At which order in the interaction does each density-matrix bound fail? Iminoborane (HBNH), (10e, 10o)

The model geometry is linear, with these bond lengths in Å: B–N 1.24; B–H1 1.18; N–H2 1.00. H is the Coulomb Hamiltonian of 10 electrons in the 10 active orbitals of a ¹A₁ CASSCF/cc-pVDZ solution, with 2 inner orbitals (2 a₁) kept full. The orbitals listed are the canonical Hartree–Fock orbitals of this H. This finite model is defined by its integrals in double precision, and its lower bounds say nothing about the continuum.

Orbitals (C2v labels; main atomic weights):
1 (a₁): σ(B–N, N–H2); N 2s 61%, B 2p 13%
2 (a₁): σ(B–N, N–H2); N 2p 62%, H2 1s 22%
3 (a₁): σ(B–H1); H1 1s 45%, B 2p 33%
4 (b₁), 5 (b₂): π(B–N); N 2p 70%, B 2p 30%
6 (b₁), 7 (b₂): π*(B–N); B 2p 61%, N 2p 28%, non-valence 11%
8 (a₁): σ*(B–N, B–H1); B 2s 47%, H1 1s 33%
9 (a₁): σ*(N–H2); H2 1s 48%, N 2s 15%, N 2p 15%
10 (a₁): σ*(B–N, B–H1); B 2p 42%, N 2p 17%, N 2s 12%

The determinant Φ with occupations |2222200000⟩ lies at −80.2975 hartree. E is H's lowest singlet eigenvalue, in millihartree (mEh) from there, and −E will be called the correlation energy. Now let F be Φ's Fock operator and H(λ) = F + λ(H − F), with integrals again in double precision. E(λ) is its lowest singlet eigenvalue minus ⟨Φ|H(λ)|Φ⟩. How do the lower bounds on E(λ)/λ² depend on λ?

Energy bounds are rounded outwards (lower ones down, upper ones up). The gaps and percentages that follow come from the printed numbers.

⟨H⟩ is linear in the one- and two-electron density matrices (the moments), so its minimum under conditions that every state obeys is a lower bound, here certified in interval arithmetic. The minimizing moments are called the optimum. With annihilators a, occupations n = a†a and their total N, ⟨B†B⟩ ≥ 0 for any linear combination B of monomials aa (D), a†a† (Q) or a†a (G). For aaa (T1) or a†aa (T2), the three-electron terms cancel in ⟨B†B + BB†⟩ ≥ 0. The moments are spin-invariant, and obey the sum rules ⟨X(N − 10)⟩ = ⟨XS_z⟩ = 0 for X = 1 or a†a.

The orbital energies are −1108, −732, −595, −422, −422, 476, 476, 535, 727, 1304 mEh. As λ → 0, E/λ² tends to the MP2 energy. In it, moving electrons i,j → a,b gives −c(x² + y² − xy)/Δ, with the repulsion integrals x = (i,a|j,b) and y = (i,b|j,a), the rise Δ in orbital energies, and c = 1, 2 or 4 orderings of the indices. The largest terms are:
4,5 → 6,7: (4,6|5,7) = −119 and (4,7|5,6) = −14, so −4×(119² + 14² − 119×14)/1796 = −28.3
5,5 → 7,7: (5,7|5,7) = 148, so −148²/1796 = −12.2
4,4 → 6,6: (4,6|4,6) = 148, so −148²/1796 = −12.2
2,4 → 6,10: (2,6|4,10) = −11 and (2,10|4,6) = −75, so −4×(11² + 75² − 11×75)/2934 = −6.7
2,5 → 7,10: (2,7|5,10) = 11 and (2,10|5,7) = 75, so −4×(11² + 75² − 11×75)/2934 = −6.7
1,5 → 7,8: (1,7|5,8) = −25 and (1,8|5,7) = −62, so −4×(25² + 62² − 25×62)/2541 = −4.6
1,4 → 6,8: (1,6|4,8) = 25 and (1,8|4,6) = 62, so −4×(25² + 62² − 25×62)/2541 = −4.6
From unrounded integrals, all terms add up to −135.55 (uncertified).

Bounds on E/λ², from above by the numerically exact full-CI state Ψ, with each gap as a share of that correlation energy. Pauli caps each spin orbital at one electron, and – was not solved.
λ | weight of Φ | upper | D+Pauli | DQ | DG | DQG | DQG+T1 | DQG+T1+T2
1/32 | 0.99994 | −135.60 | −90892 (66929%) | −850 (527%) | −152.92 (13%) | −146.35 (7.9%) | −138.83 (2.4%) | –
1/16 | 0.99977 | −135.66 | −46335 (34055%) | −845 (523%) | −153.17 (13%) | −146.56 (8.0%) | −138.91 (2.4%) | –
1/8 | 0.9991 | −135.8331 | −24163 (17689%) | −837 (516%) | −153.76 (13%) | −147.05 (8.3%) | −139.13 (2.4%) | −135.8365 (0.0025%)
1/4 | 0.9963 | −136.3503 | −13352 (9692%) | −841 (517%) | −155.24 (14%) | −148.34 (8.8%) | −139.83 (2.6%) | −136.3694 (0.014%)
1/2 | 0.9846 | −138.2178 | −8153 (5799%) | −883 (539%) | −159.6 (15%) | −152.22 (10%) | −142.39 (3.0%) | −138.3308 (0.082%)
1 | 0.928 | −146.666 | −5311 (3521%) | −2076 (1315%) | −175.1 (19%) | −167.0 (14%) | −154.04 (5.0%) | −147.415 (0.51%)
2 | 0.219 | −235.57 | −3622 (1438%) | −2737 (1062%) | −280.6 (19%) | −267.6 (14%) | −252.78 (7.3%) | −240.46 (2.1%)
−1/2 | 0.9850 | −136.4116 | −12880 (9342%) | −1032 (657%) | −152.26 (12%) | −146.78 (7.6%) | −140.52 (3.0%) | −136.5207 (0.080%)
−1 | 0.937 | −139.638 | −8312 (5853%) | −3100 (2120%) | −158.80 (14%) | −154.40 (11%) | −147.77 (5.8%) | −140.604 (0.69%)
seconds at λ = 1 | – | – | 0.4 | 0.5 | 0.7 | 0.8 | 1.8 | 14

If a gap in E goes as λᵖ, then doubling λ multiplies the gap in E/λ² by 2ᵖ⁻².
conditions | λ | p
D+Pauli | 1/32 to 1/16 | 2 + log₂(46199.34/90756.4) = 1.0
DQ | 1/32 to 1/16 | 2 + log₂(709.34/714.4) = 2.0
DG | 1/32 to 1/16 | 2 + log₂(17.51/17.32) = 2.0
DQG | 1/32 to 1/16 | 2 + log₂(10.90/10.75) = 2.0
DQG+T1 | 1/32 to 1/16 | 2 + log₂(3.25/3.23) = 2.0
DQG+T1+T2 | 1/8 to 1/4 | 2 + log₂(0.0191/0.0034) = 4.5
To judge by these couplings: D+Pauli fails already at first order; DQ, DG, DQG and DQG+T1 get the second-order (MP2) term wrong; DQG+T1+T2 has an error that falls much faster than λ².

An eigenvalue is the least value of a condition's mean square over B with coefficients of norm 1. These are uncertified, like the moments below (– if above −10⁻⁵).
λ | 1/8 | 1/4 | 1/2 | 1 | 2 | −1/2 | −1
G at the DQ optimum | −0.050 | −0.18 | −0.61 | −4.0 | −4.0 | −0.73 | −4.0
T1 at the DQG optimum | −0.00008 | −0.00034 | −0.0016 | −0.0079 | −0.069 | −0.00072 | −0.0031
T2 at the DQG optimum | −0.00011 | −0.00048 | −0.0022 | −0.012 | −0.10 | −0.0013 | −0.0064

At λ = 1/4, the DQ optimum violates G, for example on orbital 3 [σ(B–H1)]. For B = a†₃↑a₃↓, B†B = (1−n₃↑)n₃↓ = n₃↓ − n₃↑n₃↓ has the rounded mean 0.000 in Ψ, but −0.004 in that optimum.

At λ = 1/4, the DQG optimum violates T1, for example on orbitals 4 [π(B–N)], 6 [π*(B–N)] and 8 [σ*(B–N, B–H1)]. Take B₁ = a₈↓a₈↑a₆↑ and B₂ = a₆↑a₄↓a₄↑ (braces are anticommutators).
rounded mean of | Ψ | DQG
{B₁†, B₁} = n₆↑n₈↑n₈↓ + (1−n₆↑)(1−n₈↑)(1−n₈↓) = 1 − n₆↑ − n₈↑ − n₈↓ + n₆↑n₈↑ + n₆↑n₈↓ + n₈↑n₈↓ | 0.99813 | 0.99844
{B₂†, B₂} = n₄↑n₄↓n₆↑ + (1−n₄↑)(1−n₄↓)(1−n₆↑) | 0.00006 | −0.00002
{B₁†, B₂} = [n₆↑ + (1−n₆↑)]a†₈↑a†₈↓a₄↓a₄↑ = a†₈↑a†₈↓a₄↓a₄↑ | −0.00296 | −0.00729
The last column's −0.00002 for B₂ is already impossible, and the cross term makes it worse. For B = B₁ + 79B₂, ⟨B†B + BB†⟩ = 0.99844 − 6241×0.00002 − 158×0.00729 = −0.27820, against 0.90491 in Ψ.

At λ = 1/4, the DQG optimum violates T2, for example on orbitals 4 [π(B–N)], 6 [π*(B–N)] and 8 [σ*(B–N, B–H1)]. Take B₁ = a†₄↓a₈↑a₆↑ and B₂ = a†₈↓a₆↑a₄↑.
rounded mean of | Ψ | DQG
{B₁†, B₁} = (1−n₄↓)n₆↑n₈↑ + n₄↓(1−n₆↑)(1−n₈↑) = n₄↓ − n₄↓n₆↑ − n₄↓n₈↑ + n₆↑n₈↑ | 0.997649 | 0.997917
{B₂†, B₂} = n₄↑n₆↑(1−n₈↓) + (1−n₄↑)(1−n₆↑)n₈↓ | 0.000060 | 0.000024
{B₁†, B₂} = [n₆↑ + (1−n₆↑)]a†₈↑a†₈↓a₄↓a₄↑ = a†₈↑a†₈↓a₄↓a₄↑ | −0.002955 | −0.007289
In the last column the cross term's size exceeds the Cauchy–Schwarz limit √(0.997917×0.000024) = 0.004894. For B = B₁ + 94B₂, ⟨B†B + BB†⟩ = 0.997917 + 8836×0.000024 − 188×0.007289 = −0.160351, against 0.972269 in Ψ.

At λ = 2, the DQ optimum violates G, for example on orbitals 4 [π(B–N)] and 6 [π*(B–N)]. For B = a†₄↑a₆↑, B†B = (1−n₄↑)n₆↑ = n₆↑ − n₄↑n₆↑ has the mean 0.232 in Ψ, but −1.500 in that optimum.

At λ = −1, the DG optimum violates Q, for example on orbitals 4 [π(B–N)] and 6 [π*(B–N)]. Take B₁ = a†₆↑a†₆↓ and B₂ = a†₄↑a†₄↓.
rounded mean of | Ψ | DG
B₁†B₁ = (1−n₆↑)(1−n₆↓) = 1 − n₆↑ − n₆↓ + n₆↑n₆↓ | 0.9629 | 0.9588
B₂†B₂ = (1−n₄↑)(1−n₄↓) = 1 − n₄↑ − n₄↓ + n₄↑n₄↓ | 0.0070 | 0.0070
B₁†B₂ = a₆↓a₆↑a†₄↑a†₄↓ = a†₄↑a†₄↓a₆↓a₆↑ | 0.0797 | 0.0892
In the last column the cross term's size exceeds the Cauchy–Schwarz limit √(0.9588×0.0070) = 0.0819. For B = B₁ − 9B₂, ⟨B†B⟩ = 0.9588 + 81×0.0070 − 18×0.0892 = −0.0798, against 0.0953 in Ψ.

The DQ gap is 68 times the DG gap with repulsion (λ = 1), and 154 times it with attraction (λ = −1).